Order of two Bloch levels at k = (1/2, 0, 1/2) in a body-centred orthorhombic lattice with space group I2₁2₁2₁

A particle in the infinite continuum has H = −∇² + V, with

V = 1.5 C₁ + 2 C₂ + 2 C₃
C₁ = sin x cos y
C₂ = sin y cos z
C₃ = sin 2x cos y sin z

The coordinates are the phases bᵢ·r of the conventional cell's reciprocal basis, so ∇² = ∂x² + 0.75∂y² + 1.25∂z², with energies in units of ħ²b₁²/2m. Reciprocal vectors G = (h, j, l) have integer entries with h + j + l even, and |G|² = h² + 0.75j² + 1.25l².

At Bloch vector k = (1/2, 0, 1/2), sector A is odd under (x, y, z) → (−x + π, y, −z). Sector B is even under (−x + π, y, −z). Bound their lowest levels, E_A and E_B, and Δ = E_B − E_A.

Bounds are rounded outwards (lower ones down, upper ones up), and each term in a sum's upper bound is rounded up. Percentages, and bounds on Δ for this V, come from the printed numbers.

Term by term V ≥ −(1.5×1 + 2×1 + 2×1) = −5.5, and subdividing the cell proves V ≥ v = −3.13.

Sector A has symmetrized waves of kinetic energy 0.5625, 1.3125, 1.3125, …, of which 13 are needed.

function | kinetic energy t | mean square
f₁ = cos(x/2 + z/2) − sin(x/2 + z/2) | 0.5625 | 1
f₂ = cos(x/2 + y − z/2) − sin(x/2 − y − z/2) | 1.3125 | 1
f₃ = sin(x/2 + y − z/2) − cos(x/2 − y − z/2) | 1.3125 | 1
f₄ = cos(3x/2 + y + z/2) + sin(3x/2 − y + z/2) | 3.3125 | 1
f₅ = sin(3x/2 + y + z/2) + cos(3x/2 − y + z/2) | 3.3125 | 1
f₆ = cos(x/2 + y + 3z/2) − sin(x/2 − y + 3z/2) | 3.8125 | 1
f₇ = sin(x/2 + y + 3z/2) − cos(x/2 − y + 3z/2) | 3.8125 | 1
f₈ = cos(3x/2 + y − 3z/2) + sin(3x/2 − y − 3z/2) | 5.8125 | 1
f₉ = sin(3x/2 + y − 3z/2) + cos(3x/2 − y − 3z/2) | 5.8125 | 1
f₁₀ = cos(5x/2 + y − z/2) − sin(5x/2 − y − z/2) | 7.3125 | 1
f₁₁ = sin(5x/2 + y − z/2) − cos(5x/2 − y − z/2) | 7.3125 | 1
f₁₂ = cos(5x/2 + y + 3z/2) − sin(5x/2 − y + 3z/2) | 9.8125 | 1
f₁₃ = sin(5x/2 + y + 3z/2) − cos(5x/2 − y + 3z/2) | 9.8125 | 1

C₁f₁ = −(1/4) f₂ + (1/4) f₃ + (1/4) f₄ + (1/4) f₅
C₂f₁ = (1/4) f₂ + (1/4) f₃ + (1/4) f₆ + (1/4) f₇
C₃f₁ = −(1/8) f₄ − (1/8) f₅ + (1/8) f₈ + (1/8) f₉ + (1/8) f₁₀ − (1/8) f₁₁ − (1/8) f₁₂ + (1/8) f₁₃
Vf₁ = 0.125 f₂ + 0.875 f₃ + 0.125 f₄ + 0.125 f₅ + 0.5 f₆ + 0.5 f₇ + 0.25 f₈ + 0.25 f₉ + 0.25 f₁₀ − 0.25 f₁₁ − 0.25 f₁₂ + 0.25 f₁₃

So f₁ has energy θ = 0.5625, and squared couplings (after normalization) w₂ = 0.125² = 0.015625, w₃ = 0.875² = 0.765625, w₄ = 0.125² = 0.015625, w₅ = 0.125² = 0.015625, w₆ = 0.5² = 0.25, w₇ = 0.5² = 0.25, w₈ = 0.25² = 0.0625, w₉ = 0.25² = 0.0625, w₁₀ = 0.25² = 0.0625, w₁₁ = 0.25² = 0.0625, w₁₂ = 0.25² = 0.0625 and w₁₃ = 0.25² = 0.0625. Orthogonal to f₁, H ≥ t + v ≥ 1.3125 − 3.13 = −1.8175. By the Schur complement, any E below −1.8175 with Σ w/(t + v − E) ≤ θ − E is a lower bound. At E = −2.14 the sum is 0.78125/0.3225 + 0.03125/2.3225 + 0.5/2.8225 + 0.125/4.8225 + 0.125/6.3225 + 0.125/8.8225 ≤ 2.423 + 0.014 + 0.178 + 0.026 + 0.020 + 0.015 = 2.676, and θ − E = 2.7025, so E_A ≥ −2.14. Temple's inequality gives nothing from f₁, since −1.8175, the bound on the sector's second level, doesn't exceed θ. V averages 0 in f₃, so f₁ + u f₃ has energy (0.5625 + 1.75 u + 1.3125 u²)/(1 + u²), and u = −0.66 gives E_A ≤ −0.01.

Sector B starts at t = 0.5625, 1.3125, 1.3125, …, of which 13 are needed.

function | t | mean square
g₁ = cos(x/2 + z/2) + sin(x/2 + z/2) | 0.5625 | 1
g₂ = cos(x/2 + y − z/2) + sin(x/2 − y − z/2) | 1.3125 | 1
g₃ = sin(x/2 + y − z/2) + cos(x/2 − y − z/2) | 1.3125 | 1
g₄ = cos(3x/2 + y + z/2) − sin(3x/2 − y + z/2) | 3.3125 | 1
g₅ = sin(3x/2 + y + z/2) − cos(3x/2 − y + z/2) | 3.3125 | 1
g₆ = cos(x/2 + y + 3z/2) + sin(x/2 − y + 3z/2) | 3.8125 | 1
g₇ = sin(x/2 + y + 3z/2) + cos(x/2 − y + 3z/2) | 3.8125 | 1
g₈ = cos(3x/2 + y − 3z/2) − sin(3x/2 − y − 3z/2) | 5.8125 | 1
g₉ = sin(3x/2 + y − 3z/2) − cos(3x/2 − y − 3z/2) | 5.8125 | 1
g₁₀ = cos(5x/2 + y − z/2) + sin(5x/2 − y − z/2) | 7.3125 | 1
g₁₁ = sin(5x/2 + y − z/2) + cos(5x/2 − y − z/2) | 7.3125 | 1
g₁₂ = cos(5x/2 + y + 3z/2) + sin(5x/2 − y + 3z/2) | 9.8125 | 1
g₁₃ = sin(5x/2 + y + 3z/2) + cos(5x/2 − y + 3z/2) | 9.8125 | 1

C₁g₁ = (1/4) g₂ + (1/4) g₃ − (1/4) g₄ + (1/4) g₅
C₂g₁ = −(1/4) g₂ + (1/4) g₃ − (1/4) g₆ + (1/4) g₇
C₃g₁ = −(1/8) g₄ + (1/8) g₅ + (1/8) g₈ − (1/8) g₉ + (1/8) g₁₀ + (1/8) g₁₁ − (1/8) g₁₂ − (1/8) g₁₃
Vg₁ = −0.125 g₂ + 0.875 g₃ − 0.625 g₄ + 0.625 g₅ − 0.5 g₆ + 0.5 g₇ + 0.25 g₈ − 0.25 g₉ + 0.25 g₁₀ + 0.25 g₁₁ − 0.25 g₁₂ − 0.25 g₁₃

Here θ = 0.5625, and w₂ = 0.125² = 0.015625, w₃ = 0.875² = 0.765625, w₄ = 0.625² = 0.390625, w₅ = 0.625² = 0.390625, w₆ = 0.5² = 0.25, w₇ = 0.5² = 0.25, w₈ = 0.25² = 0.0625, w₉ = 0.25² = 0.0625, w₁₀ = 0.25² = 0.0625, w₁₁ = 0.25² = 0.0625, w₁₂ = 0.25² = 0.0625 and w₁₃ = 0.25² = 0.0625. E must stay below 1.3125 − 3.13 = −1.8175. At E = −2.18 the sum is 0.78125/0.3625 + 0.78125/2.3625 + 0.5/2.8625 + 0.125/4.8625 + 0.125/6.3625 + 0.125/8.8625 ≤ 2.156 + 0.331 + 0.175 + 0.026 + 0.020 + 0.015 = 2.723, and θ − E = 2.7425, so E_B ≥ −2.18. Temple fails, as −1.8175 ≤ θ. V averages 0 in g₃, so g₁ + u g₃ has energy (0.5625 + 1.75 u + 1.3125 u²)/(1 + u²), and u = −0.66 gives E_B ≤ −0.01.

So far −2.17 ≤ Δ ≤ 2.13, which leaves the order open. Now let P project on a sector's n functions of least kinetic energy, listed above or not. Ritz's upper bound ignores the rest. Schur's lower bound keeps the couplings to them, but lowers V to −3.13 among them. Aronszajn's lowers W = V + 3.13 ≥ 0 to WP(PWP)⁻¹PW, and also bounds the second level, which Temple's inequality needs.

sector | n | Ritz (upper) | Schur | Aronszajn | Temple | (upper − best lower)/splitting | time
A | 1 | 0.57 | −2.14 | −1.89 | no bound | 3421% | 5 ms
A | 3 | −0.02 | −1.08 | −0.81 | no bound | 1099% | 5 ms
A | 7 | −0.10 | −0.64 | −0.55 | −6.95 | 626% | 5 ms
A | 16 | −0.266 | −0.353 | −0.343 | −0.783 | 107% | 7 ms
A | 37 | −0.3124 | −0.3203 | −0.3199 | −0.3995 | 10% | 12 ms
A | 83 | −0.31828 | −0.31856 | −0.31855 | −0.32402 | 0.38% | 26 ms
A | 186 | −0.3185119 | −0.3185165 | −0.3185164 | −0.3186667 | 0.0063% | 94 ms
A | 256 | −0.31851584 | −0.31851612 | −0.31851611 | −0.31852768 | 0.00038% | 0.2 s
B | 1 | 0.57 | −2.18 | −1.90 | no bound | 3435% | 5 ms
B | 3 | −0.02 | −1.00 | −0.80 | no bound | 1085% | 5 ms
B | 7 | −0.19 | −0.68 | −0.59 | −2.98 | 556% | 5 ms
B | 16 | −0.328 | −0.429 | −0.417 | −0.752 | 124% | 6 ms
B | 37 | −0.3847 | −0.3921 | −0.3917 | −0.4445 | 9.7% | 11 ms
B | 83 | −0.39024 | −0.39046 | −0.39046 | −0.39358 | 0.31% | 26 ms
B | 186 | −0.3904254 | −0.3904323 | −0.3904321 | −0.3905872 | 0.0093% | 0.1 s
B | 256 | −0.39043111 | −0.39043166 | −0.39043165 | −0.39044739 | 0.00075% | 0.2 s

Hence −0.07191581 ≤ Δ ≤ −0.07191500, and B is lower. Among all the levels at this k (uncertified), E_A is band 2 and E_B is band 1.

First-order perturbation theory gives Δ = 0, missing the splitting. Second order gives 0.5625 − 0.78125/0.75 − 0.03125/2.75 − 0.5/3.25 − 0.125/5.25 − 0.125/6.75 − 0.125/9.25 ≈ −0.7002 for A, which is provably too low, by about 531% of |Δ|. For B it gives 0.5625 − 0.78125/0.75 − 0.78125/2.75 − 0.5/3.25 − 0.125/5.25 − 0.125/6.75 − 0.125/9.25 ≈ −0.9729, which is provably too low, by about 810% of |Δ|.

With λV in place of V, the two unrounded second-order sums predict Δ ≈ −0.2727 λ².

λ | predicted | certified Δ
−1 | −0.273 | [−0.0720, −0.0719]
0.25 | −0.0170 | [−0.0143, −0.0142]
0.5 | −0.0682 | [−0.0393, −0.0392]
1 | −0.273 | [−0.0720, −0.0719]
2 | −1.09 | [−0.0824, −0.0822]
4 | −4.36 | [−0.0585, −0.0568]